One electron on the bare nuclei of C₅H₆O (SMILES CC#CC(C)=O)

The 12 nuclei of C₅H₆O are fixed by this idealized Z-matrix, in bohr and degrees:
C1
C2 C1 2.75
C3 C2 2.25 C1 180
C4 C3 2.75 C2 180
C5 C4 2.85 C3 116
O6 C4 2.3 C3 120 C5 180
H7 C1 2.05 C2 111 C5 −5
H8 C1 2.05 C2 111 H7 −120
H9 C1 2.05 C2 111 H7 120
H10 C5 2.05 C4 110 C3 60
H11 C5 2.05 C4 110 C3 −60
H12 C5 2.05 C4 110 C3 180
One nonrelativistic electron in ℝ³ has H = −½Δ − Σ Zᵢ/rᵢ in atomic units. We enclose the deepest levels of this ion, C₅H₆O⁴³⁺.

Bounds are rounded outwards (lower ones down, upper ones up). Percentages come from the printed numbers.

Near a nucleus Z, the other 11 attract by Φ + U₁ + U₂ + …, where the multipole Uₗ has the angular mean square (Mₗrˡ)²/(2l+1), so M₁ is the field. Its 1s level should be near e = −Z²/2 − Φ. Distances are shown rounded, but all sums use them unrounded.
C1: Φ = 6/2.75 + 6/5 + 6/7.75 + 6/9.36 + 8/9.12 + 3×1/2.05 + 2×1/9.33 + 1/11.3 ≈ 7.441, so e ≈ −25.441. The fields, 0.79 from C2, 0.24 from C3, 0.24 from H7, 0.24 from H8 and 7 more, combine to M₁ = 1.07; M₂ = 0.261 and M₃ = 0.219.
C2: Φ = 6/2.75 + 6/2.25 + 6/5 + 6/6.75 + 8/6.46 + 3×1/3.98 + 2×1/6.94 + 1/8.61 ≈ 9.333, so e ≈ −27.333. The fields, 1.2 from C3, 0.79 from C1, 0.24 from C4, 0.19 from O6 and 7 more, combine to M₁ = 0.816; M₂ = 0.940 and M₃ = 0.140.
C3: Φ = 6/5 + 6/2.25 + 6/2.75 + 6/4.75 + 8/4.38 + 3×1/6.05 + 2×1/5.26 + 1/6.48 ≈ 10.169, so e ≈ −28.169. The fields, 1.2 from C2, 0.79 from C4, 0.42 from O6, 0.27 from C5 and 7 more, combine to M₁ = 0.046; M₂ = 0.978 and M₃ = 0.130.
C4: Φ = 6/7.75 + 6/5 + 6/2.75 + 6/2.85 + 8/2.3 + 3×1/8.70 + 3×1/4.04 ≈ 10.827, so e ≈ −28.827. The fields, 1.5 from O6, 0.79 from C3, 0.74 from C5, 0.24 from C2 and 7 more, combine to M₁ = 0.501; M₂ = 0.726 and M₃ = 0.407.
C5: Φ = 6/9.36 + 6/6.75 + 6/4.75 + 6/2.85 + 8/4.55 + 1/9.76 + 1/10.5 + 1/10.4 + 3×1/2.05 ≈ 8.411, so e ≈ −26.411. The fields, 0.74 from C4, 0.39 from O6, 0.27 from C3, 0.24 from H10 and 7 more, combine to M₁ = 1.24; M₂ = 0.253 and M₃ = 0.206.
O6: Φ = 6/9.12 + 6/6.46 + 6/4.38 + 6/2.3 + 6/4.55 + 1/10.4 + 1/9.80 + 1/9.86 + 2×1/5.87 + 1/4.84 ≈ 7.729, so e ≈ −39.729. The fields, 1.1 from C4, 0.31 from C3, 0.29 from C5, 0.14 from C2 and 7 more, combine to M₁ = 1.90; M₂ = 0.589 and M₃ = 0.222.

Cutting space into disjoint balls and their exterior, with Neumann conditions, lowers every level. For a nucleus alone in a ball of radius d, the slopes of hydrogen's regular s and p solutions at Zd give floors, in units of Z²: O (d = 1) has its first two levels above −0.501×64 and −0.159×64; C (d = 0.9) has its first two levels above −0.504×36 and −0.183×36; H (d = 0.6) has no level under −2.557. In C4's ball the others attract by at most Σ Z/(distance − 0.9) ≈ 6/6.85 + 6/4.1 + 6/1.85 + 6/1.95 + 8/1.4 + 3×1/7.80 + 3×1/3.14, which rounds up to 15.8. The exterior's potential is harmonic, so it is lowest on some ball's surface. For each ball, here are that attraction, the floors under its first two levels, and the floor under the potential on its surface.
ball | others | first | second | surface
C1 | 10.3 | −28.5 | −16.9 | −17.0
C2 | 13.1 | −31.3 | −19.7 | −19.8
C3 | 14.3 | −32.5 | −20.9 | −21.0
C4 | 15.8 | −34.0 | −22.4 | −22.5
C5 | 11.5 | −29.7 | −18.1 | −18.2
O6 | 11.0 | −43.1 | −21.2 | −19.0
H10 (the worst H) | 11.4 | −14.0 | – | −13.1
So at most 6 levels lie under ρ = −22.5, set by C4's surface, and the ground energy is at least −43.1, against −968 for the united atom.

With that count, Temple's lower bound lies about σ²/(−22.5 − e) under the energy of a trial function with variance σ². A plain 1s has σ² ≈ M₁²/Z² + 9M₂²/2Z⁴ + 45M₃²/Z⁶. The factor 1 + Σ Uₗ(1/(lZ²) + r/((l+1)Z)), over l ≤ L, cancels those multipoles and gains about 9M₁²/4Z⁴ + 15M₂²/2Z⁶ + 525M₃²/8Z⁸.
C1: σ² ≈ 1.07²/36 + 0.261²/288 + 0.219²/1037 ≈ 0.032, and with every remainder bounded it is at most 0.033, costing 0.033/2.94 = 0.011. Polarizing gains 0.0020 + 1.1×10⁻⁵ + 1.9×10⁻⁶, and leaves σ² ≤ 0.00049, 0.00012, 5.3×10⁻⁵ for L = 1, 2, 3.
C2: σ² ≈ 0.816²/36 + 0.940²/288 + 0.140²/1037 ≈ 0.022, and with every remainder bounded it is at most 0.022, costing 0.022/4.83 = 0.0046. Polarizing gains 0.0012 + 0.00014 + 7.7×10⁻⁷, and leaves σ² ≤ 0.0035, 0.00011, 6.5×10⁻⁵ for L = 1, 2, 3.
C3: σ² ≈ 0.046²/36 + 0.978²/288 + 0.130²/1037 ≈ 0.0034, and with every remainder bounded it is at most 0.0036, costing 0.0036/5.67 = 0.00063. Polarizing gains 3.7×10⁻⁶ + 0.00015 + 6.6×10⁻⁷, and leaves σ² ≤ 0.0035, 5.0×10⁻⁵, 2.9×10⁻⁵ for L = 1, 2, 3.
C4: σ² ≈ 0.501²/36 + 0.726²/288 + 0.407²/1037 ≈ 0.0090, and with every remainder bounded it is at most 0.0092, costing 0.0092/6.33 = 0.0015. Polarizing gains 0.00044 + 8.5×10⁻⁵ + 6.5×10⁻⁶, and leaves σ² ≤ 0.0022, 0.00024, 3.2×10⁻⁵ for L = 1, 2, 3.
C5: σ² ≈ 1.24²/36 + 0.253²/288 + 0.206²/1037 ≈ 0.043, and with every remainder bounded it is at most 0.044, costing 0.044/3.91 = 0.011. Polarizing gains 0.0027 + 1.0×10⁻⁵ + 1.7×10⁻⁶, and leaves σ² ≤ 0.00052, 0.00014, 8.2×10⁻⁵ for L = 1, 2, 3.
O6: σ² ≈ 1.90²/64 + 0.589²/910 + 0.222²/5825 ≈ 0.057, and with every remainder bounded it is at most 0.057, costing 0.057/17.2 = 0.0033. Polarizing gains 0.0020 + 9.9×10⁻⁶ + 1.9×10⁻⁷, and leaves σ² ≤ 0.00057, 4.5×10⁻⁵, 3.3×10⁻⁵ for L = 1, 2, 3.

Lehmann's method treats the 6 functions together: if (H−λ)(H−ρ) is negative on the span of m of them, m levels lie between λ and ρ. Terms between sites are bounded by Cauchy–Schwarz. This and Ritz's upper bounds take 0.7 s of interval arithmetic. The table has each level's enclosure without polarization, its widths before rounding as L grows, and the best enclosure.
level | near | L=0 | widths at L=1, 2, 3 | best | width/Φ
1 | O6 | [−39.7328, −39.7294] | 3×10⁻⁵, 2×10⁻⁶, 2×10⁻⁶ | [−39.731464, −39.731461] | 4×10⁻⁵%
2 | C4 | [−28.8285, −28.8270] | 0.0003, 4×10⁻⁵, 7×10⁻⁶ | [−28.827565, −28.827557] | 7×10⁻⁵%
3 | C3 | [−28.16996, −28.16932] | 0.0006, 1×10⁻⁵, 1×10⁻⁵ | [−28.16950, −28.16948] | 0.0002%
4 | C2 | [−27.3376, −27.3330] | 0.0007, 3×10⁻⁵, 2×10⁻⁵ | [−27.33438, −27.33435] | 0.0003%
5 | C5 | [−26.423, −26.411] | 0.0001, 3×10⁻⁵, 2×10⁻⁵ | [−26.41415, −26.41412] | 0.0004%
6 | C1 | [−25.452, −25.440] | 0.0002, 4×10⁻⁵, 2×10⁻⁵ | [−25.44278, −25.44276] | 0.0003%

The C levels spread over at least 3.38, from C4 up to C1. To more digits C5's e is in [−26.4114212, −26.4114211], so level 5 lies between 0.00269 and 0.00273 below it. The balls' −43.1 was 8.5% too low.